The 2pσ level of NeH¹⁰⁺ at R = 2 bohr

An electron in ℝ³ has H = −½Δ − 10/r_A − 1/r_B in atomic units, with A and B fixed 2 apart. In ξ = (r_A+r_B)/2 and η = (r_B−r_A)/2, 2pσ has axial angular momentum m = 0, no node in ξ and one node in η. We enclose the 2pσ eigenvalue E.

Bounds are rounded outwards (lower ones down, upper ones up). Gaps and percentages come from the printed numbers, unless stated otherwise.

At R = 0 the level is the 2p state of charge 11, at −121/8. 1sσ and 2pσ never cross, so at large R they end at −50 (n = 1 on A) and −25/2 (n = 2 on A), 2pσ with parabolic numbers n₁ = 0, n₂ = 1. The multipole series −25/2 − 1/R − 3/(10R²) − 3/(50R³) estimates −13.0825, without proof.

With E = −(1/2)p², 2r_Ar_B(H−E) splits into
X = −∂(ξ²−1)∂ + p²(ξ²−1) − 22ξ on ξ > 1 and Y = −∂(1−η²)∂ + p²(1−η²) − 18η on |η| < 1.
Let α be X's lowest eigenvalue, and β Y's second. Both grow with p, and they cancel at the p of 2pσ. So any p and λ with α ≥ λ ≥ −β prove E ≥ −(1/2)p², and the reverse inequalities prove the reverse.

For a lower bound take p = 5.14 and λ = −13, and put ν = 22/2p = 550/257 and x = 10.28(ξ−1). Expand in Laguerre functions, f = e^(−x/2) Σ cₖLₖ(x). X is the diagonal 20.56(k+1/2) − ν(ν−1) − 22, plus D†D with D = x d/dx + x/2 − 293/257. D†D is a sum of squares that link neighbouring k. Dropping the squares that reach k ≥ 2 can only lower X + 13. It leaves a diagonal tail ≥ 39.9 and this form, exact in the proof and rounded here:
−1.160c₀² + 19.40c₁² + (1.140c₀ + c₁)².
Gaussian elimination, here and below on the exact form, gives the pivots 0.140 (c₀), 11.1 (c₁). Each negative one counts an eigenvalue under λ, and with no negative pivot, α ≥ −13.

On series Σ (2l+1)uₗPₗ(η) of Legendre polynomials, Y − 13 has the form Σ [(2l+1)(l²+l−31)uₗ² + 18(l+1)(uₗ−uₗ₊₁)² + 26.4196(l+1)(l+2)(uₗ−uₗ₊₂)²/(2l+3)]. Dropping the squares that reach l ≥ 9 leaves a tail ≥ 59 and this symmetric 9×9 band matrix:
l | diagonal | to l+1 | to l+2 | pivot
0 | 4.613 | −18 | −17.61 | 4.61
1 | −1.296 | −36 | −31.70 | −71.5
2 | 27.90 | −54 | −45.29 | 114
3 | 83.41 | −72 | −58.71 | 97.0
4 | 180.3 | −90 | −72.05 | 104
5 | 331.1 | −108 | −85.36 | 120
6 | 547.7 | −126 | −98.63 | 159
7 | 730.4 | −144 | – | 211
8 | 939.6 | – | – | 417
With one negative pivot, β ≥ 13 and E ≥ −(1/2)(5.14)² ≥ −13.21.

For an upper bound keep every square, but set the coefficients with k ≥ 2 or l ≥ 9 to zero, which can only raise α and β. At p = 5.1, λ = −13 and ν = 110/51, X + 13 gives
−1.295c₀² + 19.10c₁² + (1.157c₀ + c₁)² + (0.1569c₁)²,
which is about −1.4 at (c₀, c₁) = (12, −1), so α < −13. Y − 13 gives Σ [(2l+1)(l²+l−31)uₗ² + 18(l+1)(uₗ−uₗ₊₁)² + 26.01(l+1)(l+2)(uₗ−uₗ₊₂)²/(2l+3)]:
l | diagonal | to l+1 | to l+2 | pivot
0 | 4.34 | −18 | −17.34 | 4.34
1 | −1.788 | −36 | −31.21 | −76.4
2 | 26.93 | −54 | −44.59 | 110
3 | 82.01 | −72 | −57.8 | 93.9
4 | 178.5 | −90 | −70.94 | 98.9
5 | 328.8 | −108 | −84.03 | 104
6 | 545.0 | −126 | −97.10 | 85.0
7 | 839.2 | −144 | – | −237
8 | 1223 | – | – | 2079
With 2 negative pivots, β < 13 and E < −13.00.

Keeping N Laguerre and L Legendre terms, and tuning p, gives these bounds on E. The spreads are the distances between the two bounds on α, and on β, at the true p.
N | L | α spread | β spread | lower | upper | gap/(−E) | time
0 | 0 | – | – | −179 | none | – | 7 ms
2 | 3 | 7×10⁻⁵ | 31 | −96.6 | −7.5 | 681% | 9 ms
2 | 5 | 7×10⁻⁵ | 8 | −16.5 | −11.3 | 40% | 8 ms
2 | 7 | 7×10⁻⁵ | 2 | −14.3 | −12.9 | 11% | 7 ms
2 | 9 | 7×10⁻⁵ | 0.05 | −13.119 | −13.080 | 0.30% | 10 ms
2 | 11 | 7×10⁻⁵ | 0.0006 | −13.08449 | −13.08403 | 0.0035% | 10 ms
3 | 13 | 1×10⁻⁷ | 3×10⁻⁶ | −13.0840725 | −13.0840706 | 1.5×10⁻⁵% | 10 ms
3 | 15 | 1×10⁻⁷ | 5×10⁻⁹ | −13.084070800 | −13.084070720 | 6.1×10⁻⁷% | 10 ms
The first row, with no squares, solves 2p + 11/p − 121/p² = 38. With long cuts but one whole group of squares omitted, the bound is −69.4 without p²(1−η²) (430% too low), −52.8 without 18(1−η) (304% too low) and −13.88 without D†D (6.1% too low). The estimate −13.0825 was 0.012% too high.

Uncertified, the eigenfunctions of X and Y for 2pσ have ⟨ξ⟩ = 1.109, ⟨ξ²⟩ = 1.243, ⟨η⟩ = 0.687 and ⟨η²⟩ = 0.521. So ⟨1/r_A⟩ = (1.109 + 0.687)/(1.243 − 0.521) = 2.49, ⟨1/r_B⟩ = (1.109 − 0.687)/(1.243 − 0.521) = 0.584. Their unrounded values give ⟨−½Δ⟩ = 12.4 and, by the virial theorem, dE/dR = 0.34.

Changing the number of η nodes from 1, cuts that reach a gap of 0.01% before rounding give:
level | ξ, η nodes | p | N | L | E
1sσ | 0, 0 | 10 | 2 | 13 | [−50.501, −50.499]
2pσ | 0, 1 | 5.1 | 2 | 11 | [−13.085, −13.084]
3dσ | 0, 2 | 3.6 | 3 | 10 | [−6.4532, −6.4525]
4fσ | 0, 3 | 2.9 | 4 | 10 | [−4.3157, −4.3153]
5gσ | 0, 4 | 2.3 | 5 | 10 | [−2.5928, −2.5924]